Weighted clusters for a compass-type model on the face-centred cubic lattice, K = −1

Spins 1/2 with Pauli matrices σ = (X, Y, Z) sit on the infinite face-centred cubic lattice. Its 3D cell has one site (A), and A(1,0,0) is A shifted by (1,0,0) cells. Each cell's six bonds are equivalent, with K = −1: x-bonds A–A(1,0,0), A–A(0,1,1); y-bonds A–A(0,1,0), A–A(1,0,1); z-bonds A–A(0,0,1), A–A(1,−1,0).
H = Σ K σᵞᵢσᵞⱼ counts each bond once. Here γ is the bond's own axis. Bound the ground-state energy per site, e.

Bounds are rounded outwards (lower ones down, upper ones up). Gaps and percentages come from the printed numbers.

Let k be the mean of ⟨σᵞσᵞ⟩ over the bonds. Then e = −6k. A symmetry that permutes the bonds' axes permutes X, Y and Z with them, by a rotation that includes time reversal if the permutation is odd. A site's half of its bonds splits by axis into anticommuting sums, with norms (2, 2, 2) at A. Their squares add, so e ≥ −√(2² + 2² + 2²) ≥ −3.4642.

Any state bounds e from above. These repeat a unit along the given cell vectors, perhaps with commuting or disjoint gates on top, so that interval arithmetic can evaluate them on the infinite lattice.
optimized unit | repeated by | e ≤
one unentangled spin | (1,0,0) (0,1,0) (0,0,1) | −2 + 10⁻⁶
one spin with 6 commuting gates exp(−iθSᶻSᶻ), one a bond, in local axes | (1,0,0) (0,1,0) (0,0,1) | −2.2394
one 16-site cluster | (3,0,1) (1,−2,1) (0,2,2) | −2.1287
one 16-site cluster joined by four 4-site gates | (3,0,1) (1,−2,1) (0,2,2) | −2.1959

For Anderson's cluster bound, spread one cell's total coupling, −6 for k, over the matching terms in a cluster, to make an operator W. Averaged over its symmetry copies, ⟨W⟩ = e in the ground state, so e ≥ λ for its lowest eigenvalue λ. The weights can be tuned, and other terms added with weights that cancel over equivalent places, since neither changes that average. These are six of 49 clusters tried with tuned weights, each the best trade-off of bound and simplicity in its size range, except II, picked as a weaker contrast:
I, a triangle with two of its 22 neighbours: A, A(1,0,0), A(0,0,−1), A(0,1,0), A(0,−1,−1)
II, a square with two of its 26 neighbours: A, A(1,0,0), A(1,1,1), A(0,1,1), A(0,1,0), A(1,0,1)
III, a tetrahedron with three of its 24 neighbours: A, A(1,0,0), A(0,1,0), A(0,0,−1), A(−1,1,0), A(−1,0,−1), A(−1,1,−1)
IV, a triangle with six of its 22 neighbours: A, A(1,0,0), A(0,0,−1), A(1,−1,0), A(0,−1,−1), A(1,−1,−1), A(1,0,1), A(1,0,−1), A(−1,0,−1)
V, a triangle with eight of its 22 neighbours: A, A(1,0,0), A(0,0,−1), A(0,1,0), A(0,−1,−1), A(1,−1,0), A(1,−1,−1), A(1,0,1), A(1,0,−1), A(1,1,0), A(1,1,1)
VI, A with its twelve neighbours: A, A(1,0,0), A(−1,0,0), A(0,1,0), A(0,−1,0), A(0,0,1), A(0,0,−1), A(1,−1,0), A(−1,1,0), A(1,0,1), A(−1,0,−1), A(0,1,1), A(0,−1,−1)

The table has certified lower bounds on e, with the number of free weights in brackets. The gap is from a row's best bound to the best trial state's energy, relative to that energy's magnitude, 2.2394.
cluster | sites | bonds | equal weights | tuned weights | added pair terms | added four-site terms | gap | seconds
I | 5 | 8 | −3.1848 | −3.1266 (4) | −3.1266 (11) | −3.0418 (24) | 36% | 0.1
II | 6 | 12 | −3.4642 | none free | none free | none free | 55% | 0.2
III | 7 | 15 | −3.0388 | −2.9133 (3) | −2.9133 (7) | −2.8571 (50) | 28% | 1
IV | 9 | 21 | −2.7893 | −2.7643 (4) | −2.7638 (13) | not run | 23% | 0.4
V | 11 | 28 | −2.8189 | −2.6736 (15) | −2.6465 (75) | not run | 18% | 10
VI | 13 | 36 | −2.7626 | −2.6045 (1) | −2.5726 (3) | not run | 15% | 4
On VI, tuned weights close 30% of the gap from −2.7626 and added pair terms 6.1%. The 5 sites of I beat the 6 of II by 0.4224.

Number the sites of VI from 1 to 13. Each row's terms share its weight evenly.
for | terms | equal weight | mean in a ground state of that W | tuned weight
k | 1–2, 1–3, 1–4, 1–5, 1–6, 1–7, 1–8, 1–9, 1–10, 1–11, 1–12, 1–13 | −2 | 0.337 | −3.5
k | 2–4, 2–7, 2–8, 2–10, 3–5, 3–6, 3–9, 3–11, 4–7, 4–9, 4–12, 5–6, 5–8, 5–13, 6–10, 6–12, 7–11, 7–13, 8–10, 8–13, 9–11, 9–12, 10–12, 11–13 | −4 | 0.522 | −2.5
Equal weights let k be 0.337 on 1–2 but 0.522 on the equivalent 2–4. Tuning gives these two terms the weights −0.29 and −0.10, and both means become 0.434 in a mixture of the tuned W's lowest states. With these rounded weights, interval Cholesky factorization proves W ≥ −2.6046, so e ≥ −2.6046. The table's −2.6045 comes from a separate certificate, with the weights tuned to seven decimals.

That optimum still tells apart operators that the lattice makes equivalent. Added terms equalize the set below, the best of up to four tried, using one of the two further free weights.
added terms | mean beforehand | weight
X₃X₁₂, X₃X₁₃, X₂X₁₂, X₂X₁₃, Y₄Y₁₀, Y₅Y₁₀, Y₄Y₁₁, Y₅Y₁₁, Z₆Z₈, Z₇Z₈, Z₆Z₉, Z₇Z₉ | 0.483 | 0.8
X₅X₁₀, X₆X₈, X₇X₉, X₄X₁₁, Y₃Y₁₂, Y₇Y₈, Y₆Y₉, Y₂Y₁₃, Z₃Z₁₃, Z₄Z₁₀, Z₅Z₁₁, Z₂Z₁₂ | 0.416 | −0.8
The two earlier weights are now −4.9, −1.1. With this rounding, W ≥ −2.5732, so e ≥ −2.5732, a gain of 0.0314. The table's −2.5726 comes from a separate certificate, with all three free weights tuned to seven decimals.

The best lower bound is the table's entry for VI with added pair terms, whose certificate isn't printed. So −2.5726 ≤ e ≤ −2.2394, which is 0.2394 to 0.5726 below the unentangled state's −2. Diagonalizing 15 sites with periods (2,1,1) (2,−2,1) (1,−2,−2) gives an uncertified −2.3944.